Two qubits, and one mode with anisotropic coupling

With Pauli matrices X, Y, Z and an untruncated oscillator a, in units of a's quantum,
H = Z₁ + Z₂ + a†a + [(0.4(X₁ − X₂) − 0.2i(Y₁ − Y₂))a† + h.c.].
Bound the ground energy E from below, by sums of squares and by constraints on the ground state's moments.

Bounds are rounded outwards (lower ones down, upper ones up). Gaps and percentages come from the printed numbers.

H is real and commutes with Z₁Z₂(−1)^(a†a) and the relabelling (2 → 1, 1 → 2, a → −a). A Ritz state with up to 8 quanta gives E ≤ −2.03831939, which is S ≈ 0.0383 below the uncoupled level at −2.000. Dropping the square A†A with A = 0.4(X₁ − X₂) − 0.2i(Y₁ − Y₂) + a leaves −0.4 + 0.84(Z₁ + Z₂) + 0.32X₁X₂ + 0.08Y₁Y₂, so E ≥ −2.0971, a gap of 1.5 S.

Any other squares A†A may be dropped too, if what remains acts on the qubits alone. Letting A combine a, a† and qubit operators of the same symmetry gives −2.03879, closing 99% of that gap. Further terms in A, the best pair first, with the runners-up in brackets:
X₁X₂a and X₁X₂a†: −2.038356, 99.9% closed (in their place, the pair with Z₁Z₂a would reach about −2.038388 and that with Y₁Y₂a −2.038417).

Pruned and rounded, such a certificate is H = R + Σ Qᵢⱼvᵢ†vⱼ, with Q positive semidefinite and given by its lower triangle:
v = (X₁ − X₂, i(Y₁ − Y₂), a, a†),
Q = [0.268; −0.248, 0.236; 0.341, −0.262, 0.976; 0.059, −0.062, 0, 0.024].
Expanding reproduces H's terms with oscillators, here up to adjoints and relabelling:
X₁a: 0.341 + 0.059 = 0.4
iY₁a: 0.262 − 0.062 = 0.2
a†a: 0.976 + 0.024 = 1
What remains is R = −1.032 + 0.504(Z₁ + Z₂) + 0.536X₁X₂ + 0.472Y₁Y₂, whose lowest eigenvalue gives E ≥ −2.043. This short version closes 92% of the first gap.

Allowing every A that is linear in the oscillator is the same as minimizing ⟨H⟩ over moments of degree 2 with all ⟨A†A⟩ ≥ 0, and gives −2.03832011. An eigenstate also has ⟨[H, O]⟩ = 0.
A ground state has ⟨O†[H, O]⟩ ≥ 0 as well, since O cannot lower its energy. One case limits the fourth moment:
O = a²: ⟨0.8(X₁a†²a − X₂a†²a) − 0.4i(Y₁a†²a − Y₂a†²a) + 2a†²a²⟩ ≤ 0.

In the table O runs over the products whose commutator fits the degree, and ⟨Oᵢ†[H, Oⱼ]⟩ is a positive matrix. A row keeps the bound from a subset of its constraints if that came out higher.
constraints | moments | lower bound | gap/S | time
degree 2: squares | 19 | −2.03832011 | 1.9e-5 | 10 ms
and [H, O] | 19 | −2.03832001 | 1.6e-5 | 10 ms
and O†[H, O] | 19 | −2.03832001* | 1.6e-5 | 30 ms
degree 4: squares alone | 44 | −2.03832011 | 1.9e-5 | 20 ms
and O†[H, O] for O = a² | 44 | −2.03831943 | 1.0e-6 | 20 ms
and [H, O] | 44 | −2.03831941 | 5.2e-7 | 20 ms
and O†[H, O] | 44 | −2.03831941* | 5.2e-7 | 60 ms
*Proved, but the solver was too inaccurate to tell whether these constraints give more.
Squares of degree 4 alone gain nothing, as their quartic terms cannot cancel. The solver's residuals are bounded with the ground state's ‖aᵏψ‖ ≤ 1.2ᵏ, which follows from taking those powers for O. Maximizing ⟨H⟩ under the last row's constraints gives E ≤ −2.0383193 with no trial state.

With ⟨H⟩ held below the Ritz bound, the sixth row encloses these moments of the equal mixture of ground states:
moment | first row's optimum (uncertified) | proved
⟨Z₁⟩ | −0.980 | [−0.9801, −0.9800]
⟨X₁a⟩ | −0.110 | [−0.1104, −0.1103]
⟨iY₁a⟩ | 0.082 | [0.0824, 0.0825]
⟨a²⟩ | 0.121 | [0.1212, 0.1213]
⟨a†a⟩ | 0.032 | [0.0323, 0.0324]